A Landau-level droplet of four spin-polarized fermions at L = 24 with dipolar repulsion: bounds from smaller clusters

Four spin-polarized fermions in the plane are restricted to one Landau level, with orbitals of angular momentum 0, 1, 2, … and total angular momentum L = 24, which leaves 84 states. A pair of relative angular momentum m (odd) has the energy V_m = 2(2m − 3)!!/(2m)!!, which is 1/r³ in the lowest level, scaled. Bound the least interaction energy E.

Bounds are rounded outwards (lower ones down, upper ones up), the certificate's constant down, and the first term of each S(x) up. Gaps come from the printed numbers.

The energy is Σ V_m n_m, where n_m ≥ 0 is the mean number of pairs with that m, so conditions on the n_m bound it from below. The m of the 6 pairs sum to 4/2 times the part of L that isn't in the centre of mass, so Σ m n_m ≤ 4·24/2 = 48, a mean m ≤ 8. The optimum, on the convex hull of V_m, is n₇ = 3 and n₉ = 3, with V₇ = 33/1024 and V₉ = 715/32768, so E ≥ 3·(33/1024) + 3·(715/32768) → 0.162.

The guiding-centre structure factor at wave number √x is a mean square. Averaged over directions, that says S(x) = 2 exp(x/2) + Σ n_m L_m(x) ≥ 0, with Laguerre's L_m. With the first term rounded up, that optimum has S(0.4) ≈ 2.45 + 3·(−0.458) + 3·(−0.492) ≈ −0.4. Imposing it at 19 points up to x = 5 gives 0.187, at n₅ ≈ 0.755, n₇ ≈ 4.16, n₁₃ ≈ 0.598 and n₁₅ ≈ 0.491 (rounded afterwards). The rounded certificate is V_m ≥ 0.12523 − 0.00746 m + 0.0197 L_m(0.4) + 0.0613 L_m(0.5) for m = 1, 3, …, 23, so E ≥ 6·0.12523 − 0.00746·48 − 0.0197·2.45 − 0.0613·2.57 ≥ 0.187.

Clusters give another bound. Let e_k(M) be the least energy of k particles with angular momentum M. Any k of the four have the same energy per pair as the whole, and a mean internal M ≤ 24(k − 1)/3, so the lower convex hull of e_k over all M ≤ 24 bounds that energy. Only M near the mean are listed, but the hull also takes in the others, bounded by diagonalization or by the hull for k − 1.
k = 3, mean M ≤ 16: for M = 11 to 21, e₃ ≥ 0.2473, 0.1508, 0.1508, 0.1508, 0.1009, 0.1009, 0.1009, 0.0739, 0.0739, 0.0739, 0.0571. The hull rests on M = 15 and 18, so E ≥ (6/3)·[(2/3)·0.1009 + (1/3)·0.0739] ≥ 0.183.

From above, the best single configuration, in the orbitals 0, 7, 8, 9, has n₁, n₃, …, n₁₅ ≈ 0.34, 1.51, 1.50, 0.50, 0.32, 0.36, 0.43, 0.65 and, from all its unrounded n_m, E ≤ 0.658. Diagonalization gives 0.0004, 0.89, 1.73, 1.32, 0.70, 0.27, 0.13, 0.27 and E ≤ 0.279.
bound | largest matrix | E ≥ | gap/0.279 | time
pairs | 1 | 0.162 | 42% | –
pairs and S(x) | 1 | 0.187 | 33% | 6 ms
k = 3 | 37 | 0.183 | 34% | 20 ms

For L = 21 to 26, the best of these methods, rerun at each L, put E in [0.236, 0.371], [0.220, 0.286], [0.203, 0.286], [0.187, 0.279], [0.174, 0.279], [0.165, 0.210].